Density-matrix bounds for HNB as the B–N bond stretches, (7e, 7o)

The model geometry is linear, with these bond lengths in Å: B–N 1.24; N–H 1.00. From there B–N is set to r = 1.1, 1.24, 1.5, 1.8, 2.1, 2.5 and 3.1 Å, the pieces moving rigidly. At each point H is the Coulomb Hamiltonian of 7 electrons in the 7 natural orbitals of a ²A₁ CASSCF/cc-pVDZ solution, with 3 inner orbitals (3 a₁) kept full. The orbitals are instead those of ²B₂ at 1.8, 2.1, 2.5 and 3.1 Å. This finite model is defined by its integrals in double precision, and its lower bounds say nothing about the continuum.

Orbitals at 1.24 Å (C2v labels; main atomic weights):
1 (a₁): σ(B–N); N 2p 36%, N 2s 28%, B 2s 20%
2 (b₁), 3 (b₂): π(B–N); N 2p 70%, B 2p 30%
4 (a₁): σ on B; B 2s 54%, B 2p 44%
5 (b₁), 6 (b₂): π*(B–N); B 2p 64%, N 2p 30%
7 (a₁): σ*(B–N); B 2p 36%, N 2s 25%, B 2s 24%

E(r) is H's lowest doublet eigenvalue, in millihartree (mEh) from −79.648 hartree. The correlation energy will mean its depth below Φ, the high-spin determinant of these orbitals with most weight in that state. How do the lower bounds hold up along this path, and what do they prove about its shape?

Energy bounds are rounded outwards (lower ones down, upper ones up). The gaps and percentages that follow come from the printed numbers.

⟨H⟩ is linear in the one- and two-electron density matrices (the moments), so its minimum under conditions that every state obeys is a lower bound, here certified in interval arithmetic. The minimizing moments are called the optimum. With annihilators a, occupations n = a†a and their total N, ⟨B†B⟩ ≥ 0 for any linear combination B of monomials aa (D), a†a† (Q) or a†a (G). For aaa (T1) or a†aa (T2), the three-electron terms cancel in ⟨B†B + BB†⟩ ≥ 0. With S_z = S = 1/2, the sum rules are ⟨X(N↑ − 4)⟩ = ⟨X(N↓ − 3)⟩ = ⟨XS₊⟩ = 0 for X = 1 or a†a.

Full CI gives the trial state Ψ, which is numerically exact, so the gaps below are the lower bounds' own slack.
r | state | natural occupations | weight of Φ | correlation energy | E ≤
1.1 Å | ²A₁ | 1.99 1.96 1.96 1.00 0.04 0.04 0.01 | 0.95 | 88.9 | −54.405
1.24 Å | ²A₁ | 1.98 1.95 1.95 1.00 0.05 0.05 0.02 | 0.94 | 103 | −103.271
1.5 Å | ²A₁ | 1.97 1.91 1.91 1.00 0.09 0.09 0.03 | 0.89 | 136 | −45.886
1.8 Å | ²B₂ | 1.97 1.93 1.91 1.00 0.08 0.07 0.04 | 0.90 | 90.8 | 42.496
2.1 Å | ²B₂ | 1.96 1.90 1.83 0.99 0.18 0.08 0.06 | 0.83 | 112 | 92.952
2.5 Å | ²B₂ | 1.99 1.89 1.35 1.00 0.65 0.06 0.06 | 0.54 | 172 | 122.640
3.1 Å | ²B₂ | 2.00 1.89 1.09 1.00 0.91 0.06 0.05 | 0.40 | 232 | 126.091
At 2.5 Å and 3.1 Å, Φ is a poor reference. It may lie well above the Hartree–Fock determinant, which would make the relative gaps there look smaller.

Lower bounds, with each gap as a share of the correlation energy:
r | DQ | DQG | DQG+T1 | DQG+T1+T2
1.1 Å | −443 (437%) | −58.97 (5.1%) | −56.76 (2.6%) | −54.734 (0.37%)
1.24 Å | −594 (476%) | −109.39 (5.9%) | −106.47 (3.1%) | −103.793 (0.51%)
1.5 Å | −763 (527%) | −57.79 (8.8%) | −52.08 (4.6%) | −47.125 (0.91%)
1.8 Å | −818 (948%) | 18.5 (26%) | 33.11 (10%) | 41.755 (0.82%)
2.1 Å | −985 (962%) | 61.7 (28%) | 79.31 (12%) | 90.994 (1.7%)
2.5 Å | −1126 (726%) | 103.23 (11%) | 111.88 (6.3%) | 120.880 (1.0%)
3.1 Å | −1214 (578%) | 115.84 (4.4%) | 120.01 (2.6%) | 125.714 (0.16%)
mean seconds | 0.08 | 0.2 | 0.3 | 2.3

Next is the DQG optimum, uncertified. An eigenvalue is the least value of a condition's mean square over B with coefficients of norm 1 (– if above −10⁻⁵). At 1.8 Å, 2.1 Å, 2.5 Å and 3.1 Å another doublet is so close that the optimum may resemble a mixture of states.
r | DQG gap | largest difference from Ψ's occupations | T1 eigenvalue | T2 eigenvalue | gap closed by T1
1.1 Å | 4.565 | 0.0044 | −0.0031 | −0.0048 | 48%
1.24 Å | 6.119 | 0.0081 | −0.0048 | −0.0077 | 48%
1.5 Å | 11.904 | 0.040 | −0.013 | −0.020 | 48%
1.8 Å | 23.996 | 0.23 | −0.027 | −0.034 | 61%
2.1 Å | 31.252 | 0.25 | −0.040 | −0.052 | 56%
2.5 Å | 19.41 | 0.19 | −0.039 | −0.058 | 45%
3.1 Å | 10.251 | 0.10 | −0.033 | −0.059 | 41%

At 1.24 Å, Ψ has the leading weights |2221000⟩ 0.936, |2111110⟩ 0.015, |2021200⟩ 0.011 (digits are occupations of that point's natural orbitals, in order). The DQG optimum violates T2, for example on orbitals 2, 3 [π(B–N)], 4 [σ on B] and 5, 6 [π*(B–N)]. Take B₁ = a†₄↑a₆↓a₅↓ and B₂ = a†₄↑a₃↓a₂↓ (braces are anticommutators).
rounded mean of | Ψ | DQG
{B₁†, B₁} = (1−n₄↑)n₅↓n₆↓ + n₄↑(1−n₅↓)(1−n₆↓) = n₄↑ − n₄↑n₅↓ − n₄↑n₆↓ + n₅↓n₆↓ | 0.949 | 0.950
{B₂†, B₂} = n₂↓n₃↓(1−n₄↑) + (1−n₂↓)(1−n₃↓)n₄↑ | 0.004 | −0.001
{B₁†, B₂} = [(1−n₄↑) + n₄↑]a†₅↓a†₆↓a₃↓a₂↓ = a†₅↓a†₆↓a₃↓a₂↓ | 0.045 | 0.053
The last column's −0.001 for B₂ is already impossible, and the cross term makes it worse. For B = B₁ − 11B₂, ⟨B†B + BB†⟩ = 0.950 − 121×0.001 − 22×0.053 = −0.337, against 0.443 in Ψ. Alone, this 2×2 block gives E ≥ −109.30, closing 1.5% of the gap.

That optimum also violates T1, for example on orbitals 4 [σ on B] and 5 [π*(B–N)]. For B = a₅↓a₄↓a₄↑, {B†, B} = n₄↑n₄↓n₅↓ + (1−n₄↑)(1−n₄↓)(1−n₅↓) = 1 − n₄↑ − n₄↓ − n₅↓ + n₄↑n₄↓ + n₄↑n₅↓ + n₄↓n₅↓ has the mean 0.001 in Ψ, but −0.002 in that optimum. Alone, this inequality gives E ≥ −109.36, closing 0.5% of the gap.

At 2.1 Å, where the DQG gap is largest in mEh, Ψ has the leading weights |2221000⟩ 0.828, |2201200⟩ 0.044, |2211100⟩ 0.031. The DQG optimum violates T1, for example on orbitals 3 [π(B–N)] and 4 [N 2pπ]. For B = a₄↓a₄↑a₃↓, {B†, B} = n₃↓n₄↑n₄↓ + (1−n₃↓)(1−n₄↑)(1−n₄↓) = 1 − n₃↓ − n₄↑ − n₄↓ + n₃↓n₄↑ + n₃↓n₄↓ + n₄↑n₄↓ has the mean 0.007 in Ψ, but −0.009 in that optimum. Alone, this inequality gains next to nothing.

That optimum also violates T2, for example on orbitals 2 [σ*(B–N)], 3 [π(B–N)], 4 [N 2pπ] and 5 [π*(B–N)]. Take B₁ = a†₅↑a₄↓a₃↓ and B₂ = a†₂↑a₄↓a₂↓.
rounded mean of | Ψ | DQG
{B₁†, B₁} = n₃↓n₄↓(1−n₅↑) + (1−n₃↓)(1−n₄↓)n₅↑ = n₅↑ + n₃↓n₄↓ − n₃↓n₅↑ − n₄↓n₅↑ | 0.059 | 0.047
{B₂†, B₂} = (1−n₂↑)n₂↓n₄↓ + n₂↑(1−n₂↓)(1−n₄↓) | 0.011 | −0.004
{B₁†, B₂} = [n₄↓ + (1−n₄↓)]a†₂↑a†₃↓a₅↑a₂↓ = a†₂↑a†₃↓a₅↑a₂↓ | −0.001 | −0.027
The last column's −0.004 for B₂ is already impossible, and the cross term makes it worse. For B = B₁ + 2B₂, ⟨B†B + BB†⟩ = 0.047 − 4×0.004 − 4×0.027 = −0.077, against 0.099 in Ψ. Alone, this 2×2 block gains next to nothing.

At 3.1 Å, Ψ has the leading weights |2221000⟩ 0.398, |2201200⟩ 0.316, |2211100⟩ 0.230. The DQG optimum violates T2, for example on orbitals 2 [B 2sσ], 3 [π(B–N)] and 5 [π*(B–N)]. Take B₁ = a†₂↑a₃↑a₂↓ and B₂ = a†₂↑a₅↑a₂↓.
rounded mean of | Ψ | DQG
{B₁†, B₁} = (1−n₂↑)n₂↓n₃↑ + n₂↑(1−n₂↓)(1−n₃↑) = n₂↑ − n₂↑n₂↓ − n₂↑n₃↑ + n₂↓n₃↑ | 0.001 | 0.000
{B₂†, B₂} = (1−n₂↑)n₂↓n₅↑ + n₂↑(1−n₂↓)(1−n₅↑) | 0.001 | −0.006
{B₁†, B₂} = [(1−n₂↑)n₂↓ − n₂↑(1−n₂↓)]a†₃↑a₅↑ = −(n₂↑ − n₂↓)a†₃↑a₅↑ | 0.000 | 0.019
The last column's −0.006 for B₂ is already impossible, and the cross term makes it worse. For B = B₁ − B₂, ⟨B†B + BB†⟩ = 0.000 − 0.006 − 2×0.019 = −0.044, against 0.002 in Ψ. Alone, this 2×2 block, the better of two tried, gives E ≥ 116.06, closing 2.1% of the gap.

One point's lower bound and another's upper bound enclose E(3.1 Å) − E(1.24 Å), which the trial energies put at 229.362.
conditions | at least | at most | width over that
DQG | 115.84 − (−103.271) = 219.111 | 126.091 − (−109.39) = 235.481 | 7.1%
DQG+T1 | 120.01 − (−103.271) = 223.281 | 126.091 − (−106.47) = 232.561 | 4.0%
DQG+T1+T2 | 125.714 − (−103.271) = 228.985 | 126.091 − (−103.793) = 229.884 | 0.39%
DQG proves that 1.24 Å is the lowest of these points in this orbital space, whereas DQ cannot rule out 1.1 Å, 1.5 Å, 1.8 Å, 2.1 Å, 2.5 Å or 3.1 Å.